Two coupled potential curves

(a) A particle on the line with two internal states has H = −d²/dx² + [[V₁, C], [C, V₂]] (ħ²/2m = 1), with V₁ = x² + 2x, V₂ = 9x² − x and C = 2. Enclose its lowest energy E₀.
(b) As in (a), with V₂ = 9x² − 4x.

Bounds are rounded outwards (lower ones down, upper ones up). Gaps and percentages come from the rounded numbers as printed.

(a) Each channel obeys −d²/dx² ≥ W′ − W² with a W of its own. So with Uᵢ = Vᵢ + Wᵢ′ − Wᵢ², H ≥ E if U₁ > E and (U₁ − E)(U₂ − E) ≥ C² everywhere.

The uncoupled oscillators' W₁ = x + 1 and W₂ = 3x − 1/6 give the constants 0 and 107/36, so E₀ ≥ 107/72 − √((107/72)² + 4) > −1.006.

Take W₁ = 11x/12 + 2/3 and W₂ = 11x/4 + 1/4, and E = −3/4. Then
  U₁ − E = 23x²/144 + 7x/9 + 11/9 = (23/144)(x + 56/23)² + 19/69
  U₂ − E = 23x²/16 − 19x/8 + 55/16
  (U₁ − E)(U₂ − E) − C² = 529x⁴/2304 + 851x³/1152 + 1057x²/2304 − 11x/48 + 29/144 = (529/2304)(x² + 37x/23 − 3/10)² + (3/1280)(x − 29/18)² + 15089/86400
so E₀ ≥ −3/4 = −0.75.

Upper bound. Put exp(−a(x − bᵢ)²/2) in channel i, with overlap exp(−a(b₁ − b₂)²/4). For a = 4/3, b₁ = −2/3 and b₂ = −1/6, the channels' energies are 2/3 + 3/8 − 8/9 = 11/72 and 2/3 + 27/8 + 5/12 = 107/24, and their coupling is 2e^(−1/12). So E₀ ≤ 83/36 − √((155/72)² + 4e^(−1/6)) < −0.526.

So −0.750 ≤ E₀ ≤ −0.526, a gap of 16% of the height above the lower adiabatic curve's minimum (1.37). Numerically (uncertified) E₀ ≈ −0.6485. On the same scale the lower bounds −1.006 and −0.750 miss it by 26% and 7.4%, and the upper by 8.9%.

(b) The uncoupled oscillators' W₁ = x + 1 and W₂ = 3x − 2/3 give the constants 0 and 23/9, so E₀ ≥ 23/18 − √((23/18)² + 4) = 23/18 − 5√73/18 > −1.096.

Take W₁ = 7x/8 + 5/8 and W₂ = 11x/4 − 1/4, and E = −3/4. Then
  U₁ − E = 15x²/64 + 29x/32 + 79/64 = (15/64)(x + 29/15)² + 43/120
  U₂ − E = 23x²/16 − 21x/8 + 55/16
  (U₁ − E)(U₂ − E) − C² = 345x⁴/1024 + 11x³/16 + 103x²/512 − x/8 + 249/1024 = (x + 4/3)²[(345/1024)(x − 36/115)² + 12223/176640] + (1/16)(x − 13/72)² + 77/1296
so E₀ ≥ −3/4 = −0.75.

For a = 4/3, b₁ = −2/3 and b₂ = 0, the channels' energies are 2/3 + 3/8 − 8/9 = 11/72 and 2/3 + 27/8 = 97/24, and their coupling is 2e^(−4/27). So E₀ ≤ 151/72 − √((35/18)² + 4e^(−8/27)) < −0.501.

So −0.750 ≤ E₀ ≤ −0.501, a gap of 17% of the height above the lower adiabatic curve's minimum (1.44). Numerically (uncertified) E₀ ≈ −0.6291. On the same scale the lower bounds −1.096 and −0.750 miss it by 32% and 8.4%, and the upper by 8.9%.